Confining the equilibrium size of ¹A₁ in two electrons on five charges 3/4 (centred tetrahedron)

Two electrons move in the continuum around fixed point charges: X(2), X(3), X(4) and X(5) form a regular tetrahedron, at a distance R from X(1) at its centre. In atomic units Ĥ = h₁ + h₂ + 1/r₁₂ + C/R, with h = −∇²/2 − (3/4)/r_X(1) − (3/4)/r_X(2) − (3/4)/r_X(3) − (3/4)/r_X(4) − (3/4)/r_X(5). Here C/R is the centres' exact repulsion, so C is 4·(9/16)/1 + 6·(9/16)/1.633 ≈ 4.317. The point group is Td, with X(1) at (0, 0, 0)R and X(2) at (0.58, 0.58, 0.58)R and the others placed by symmetry. E(R) is the lowest level in ¹A₁ (totally symmetric). Where is its minimum, with the shape held fixed?

Bounds are rounded outwards (lower ones down, upper ones up), C is rounded down in the bound for small R, and each chord's constant term comes from its rounded slope. Gaps and percentages come from the printed numbers, and the gaps are rounded up.

At each size, h is replaced by certified lower bounds on its levels, and 1/r₁₂ by the smaller (Q r₁₂ Q)⁻¹ on a set Q of orbital pairs. That is Bazley's lower bound on E, and it also gives a ρ below the next level. A normalized ψ of K correlated Gaussians gives the upper bound λ, with residual r = (Ĥ − λ)ψ. For a shift c that makes Ĥ + c positive, (Ĥ − E)(Ĥ − ρ)/(Ĥ + c) ≥ 0. This weighted form of Temple's inequality puts E within the gap μ(ρ + c)/(ρ − λ) of λ, for a certified μ ≥ ⟨r|(Ĥ + c)⁻¹|r⟩, rounded up far enough to cover the rounding of λ. An uncertified scan with a small basis locates the well and guides the choice of sizes. At R = 2.16, where ρ = −0.117 and c = 2.502:

K | λ | weighted gap
8 | −0.7312 | 0.00437·2.385/0.6142 ≤ 0.0170
16 | −0.73278 | 0.000826·2.385/0.61578 ≤ 0.00320
32 | −0.733076 | 9.47×10⁻⁵·2.385/0.616076 ≤ 0.000367
64 | −0.7331098 | 8.31×10⁻⁶·2.385/0.6161098 ≤ 0.0000322
128 | −0.73311251 | 8.64×10⁻⁷·2.385/0.61611251 ≤ 0.00000335

The well's lowest upper bound is U = −0.73311251, at R = 2.16. Other sizes, each with its own c, can do with fewer Gaussians where they lie well above that:

R | Bazley | ρ | K | λ | weighted gap | best lower bound L | seconds
1.1 | −0.4565 | 0.730 | 8 | −0.4268 | 0.00478·3.906/1.1568 ≤ 0.0162 | −0.4430 | 5.6
1.88 | −0.7381 | −0.010 | 32 | −0.723959 | 8.54×10⁻⁵·2.594/0.713959 ≤ 0.000311 | −0.724270 | 16
2.11 | −0.7450 | −0.100 | 64 | −0.7327750 | 8.19×10⁻⁶·2.555/0.6327750 ≤ 0.0000331 | −0.7328081 | 47
2.156 | −0.7453 | −0.115 | 128 | −0.73310203 | 8.23×10⁻⁷·2.583/0.61810203 ≤ 0.00000344 | −0.73310547 | 180
2.16 | −0.7452 | −0.117 | 128 | −0.73311251 | 8.64×10⁻⁷·2.385/0.61611251 ≤ 0.00000335 | −0.73311586 | 180
2.19 | −0.7447 | −0.126 | 128 | −0.73310660 | 7.76×10⁻⁷·2.383/0.60710660 ≤ 0.00000305 | −0.73310965 | 180
2.23 | −0.7444 | −0.142 | 128 | −0.73288005 | 8.36×10⁻⁷·2.363/0.59088005 ≤ 0.00000335 | −0.73288340 | 170
2.45 | −0.7382 | −0.211 | 32 | −0.728040 | 0.000129·1.978/0.517040 ≤ 0.000494 | −0.728534 | 16
3.5 | −0.6822 | −0.364 | 16 | −0.67278 | 0.00121·1.753/0.30878 ≤ 0.00687 | −0.67965 | 8.1
7.5 | −0.5505 | −0.475 | 8 | −0.5441 | 0.00704·2/0.0691 ≤ 0.2038 | −0.5505 | 5.5
16 | −0.5515 | −0.522 | 8 | −0.5489 | 0.00328·2.509/0.0269 ≤ 0.3060 | −0.5515 | 11
35 | −0.5573 | −0.544 | 8 | −0.543 | no bound | −0.5573 | 11
75 | −0.5602 | −0.555 | 8 | −0.5533 | no bound | −0.5602 | 8.3

Scaling lengths by R turns R²Ĥ into a kinetic energy plus R times a fixed potential, so R²E is concave and lies above its chords. Between sizes a and b, R²(E − U) is therefore at least its own chord less |U|(R − a)(b − R). Give each size with L > U the reach w = R√((L − U)/|U|), rounded down. By Cauchy–Schwarz, E stays above U between two sizes whose reaches add up to more than the step between them:

R | L − U | w | w + next w, against the step
1.1 | 0.29011251 | 0.691 | 0.897 > 0.78
1.88 | 0.00884251 | 0.206 | 0.2489 > 0.23
2.11 | 0.00030441 | 0.0429 | 0.04958 > 0.046
2.156 | 0.00000704 | 0.00668 | —
2.16 | −0.00000335 | no reach | —
2.19 | 0.00000286 | 0.00432 | 0.04372 > 0.04
2.23 | 0.00022911 | 0.0394 | 0.2324 > 0.22
2.45 | 0.00457851 | 0.193 | 1.138 > 1.05
3.5 | 0.05346251 | 0.945 | 4.685 > 4
7.5 | 0.18261251 | 3.74 | 11.7 > 8.5
16 | 0.18161251 | 7.96 | 25.06 > 19
35 | 0.17581251 | 17.1 | 53.5 > 40
75 | 0.17291251 | 36.4 | —

For small R, uniting the centres and dropping the electrons' repulsion (1s², charge 15/4) gives E ≥ −14.0625 + 4.3167/R, which is at least 0.32 up to R = 0.3. Its reach there is 0.359, and 1.05 > 0.8 joins it to R = 1.1. For large R, the lowest level of h is above −0.3214 at R = 75 and never falls on stretching (Lieb and Simon), so from there on E ≥ −0.6428 > U. Over all R, then, E is lowest between R = 2.156 and 2.19 (±0.78%). The chords there, rounded down to R²E ≥ 3.44017120 − 3.17620211R and 3.46578683 − 3.18806120R, keep E above −0.7331159 and −0.7331477, so that minimum is in [−0.7331477, −0.73311251]. E is at least −0.5505 at R = 7.5 and down to −0.5533 or less at 75, so a barrier separates the well from the latter size. Scaling a trial function of kinetic energy T from its own size a gives E(R) ≤ T(a/R)² + (λ − T)(a/R). That is weakest between R = 7.5 and 16, where T = 0.5050 and 0.5603, and keeps E below −0.466 all the way. So the barrier is between 0.18261251 and 0.2671477 high. The minimum is between 0.17061251 and 0.1706477 below separated centres with one 1s electron on a charge 3/4 and one 1s electron on another charge 3/4 (−9/32 − 9/32 = −0.5625), a depth known to ±0.010%. Other ways of breaking up, or of changing shape, may lie lower. Bazley's bounds alone first exceed U at R = 1.1 and 3.5, going outwards.